Glauber dynamics of a lattice gas on the two-leg ladder

Every site of the two-leg ladder (each site has 2 leg bonds and 1 rung bond) has a particle (●) or none (○). A configuration's weight has a factor 1/4 per leg bond with both ends occupied and 0 per rung bond with both ends occupied. At rate 1 each site is redrawn given the rest. Bound the generator's least nonzero decay rate Δ, for all large periodic systems whose length is a multiple of 6 cells.

All bounds and ranges are rounded outwards (lower limits down, upper ones up). The percentage width comes from the printed bounds.

Dobrushin's bound. A one-site difference between two coupled copies heals at rate 1. It spreads to a neighbour no faster than its influence, the total variation by which it changes that neighbour's law. So Δ ≥ 1 − Σ influence. Throughout, outside neighbours are treated as independent, even if shared or adjacent, which only adds cases. A site's law, as one neighbour (the partner) changes, with one row for each value of its odds:
other neighbours | odds ●:○ without the partner | P(●) if the partner is ●, ○ | influence
leg bond:
leg ●, rung ● | 0:1 | 0, 0 | 0
leg ●, rung ○ | 1:4 | 1/17, 1/5 | 12/85
leg ○, rung ○ | 1:1 | 1/5, 1/2 | 3/10
rung bond:
leg ●● | 1:16 | 0, 1/17 | 1/17
leg ●○ | 1:4 | 0, 1/5 | 1/5
leg ○○ | 1:1 | 0, 1/2 | 1/2
Here 1 − (2·0.3 + 1·1/2) is −1/10, so it fails.

Pairs. Minus the generator is a sum H of projectors hₓ = 1 − (conditional average over site x), which commute unless adjacent, so H² ≥ H + Σ{h,h′} over bonds. Also {h,h′} ≥ −c(h + h′), with c the two sites' maximal correlation given the rest. The largest distinct values:
bond | their odds without each other | joint weights | c²
leg | 1:1, 1:1 | [[1,4], [4,4]] | 12²/(5·8·5·8) = 9/100
rung | 1:1, 1:1 | [[0,1], [1,1]] | 1²/(1·2·1·2) = 1/4
So the largest c on each bond equals the largest influence, and this gains nothing on Dobrushin.

The coefficient of h may depend on the other sites, which h leaves alone. An exact check shows {h,h′} + ah + a′h′ ≥ 0 with these a, listed by the site's odds without its partner, for partner ●, ○ (a dash where h vanishes):
leg bond: 1:4 → 0.415, 0.122; 1:1 → 0.567, 0.194
rung bond: 1:16 → –, 0.059; 1:4 → –, 0.201; 1:1 → –, 0.501
Over its bonds, a site's a add up to 2·0.415 + 0.059 = 0.889 amid leg ●●, rung ○; 0.122 + 0.567 + 0.201 = 0.89 amid leg ●○, rung ○; 2·0.194 + 0.501 = 0.889 amid leg ○○, rung ○. The largest possible sum is 0.89, so Δ ≥ 0.11.

Clusters. A semidefinite program shares the products in H² among the bonds and the connected sets of k sites, so that each set's Σb{h,h′} + Σah is ≥ 0 for every boundary. Then Δ ≥ 1 − Σa, summed over the sets that contain a site.
k | shapes | boundary cases | Δ ≥ (each a constant) | Δ ≥ (each a depends on the neighbours) | unknowns in the latter | seconds
2 | 2 | 11 | fails (≈ −0.10) | 0.112 | 7 | 0.03
3 | 2 | 40 | 0.0844 | 0.198 | 30 | 0.08
4 | 5 | 113 | 0.204 | 0.263 | 73 | 0.6
5 | 6 | 316 | 0.242 | 0.272 | 158 | 4
Without the positive products of non-neighbours, k = 5 gives 0.156.

Upper bound. Δ ≤ ⟨H²⟩/⟨H⟩ for any test function. Take Σεₓuₓ, with u = 1, 0 on ●, ○ and ε alternating in sign. With dₓ = hₓuₓ, the ratio is 1 + 2Σ_bonds Re(ε*ε′)⟨dd′⟩/Σ_sites |ε|²⟨d²⟩. Each average lies between its extremes over all boundary conditions of a surrounding patch:
patch | ⟨d²⟩ | ⟨dd′⟩ leg | ⟨dd′⟩ rung | Δ ≤
6 sites (0.02 s) | 0.115 to 0.191 | 0.0169 to 0.0493 | 0.0412 to 0.063 | 0.608
10 sites (0.03 s) | 0.14 to 0.163 | 0.0191 to 0.0274 | 0.0432 to 0.0457 | 0.501
14 sites (0.06 s) | 0.148 to 0.155 | 0.0238 to 0.0265 | 0.0451 to 0.0455 | 0.402
20 sites (2 s) | 0.151 to 0.153 | 0.0244 to 0.0248 | 0.04517 to 0.0452 | 0.386
Per cell, the last is 1 + (−4·0.0244 − 2·0.04517)/(2·0.153). So 0.272 ≤ Δ ≤ 0.386, a width of 30% of the upper bound.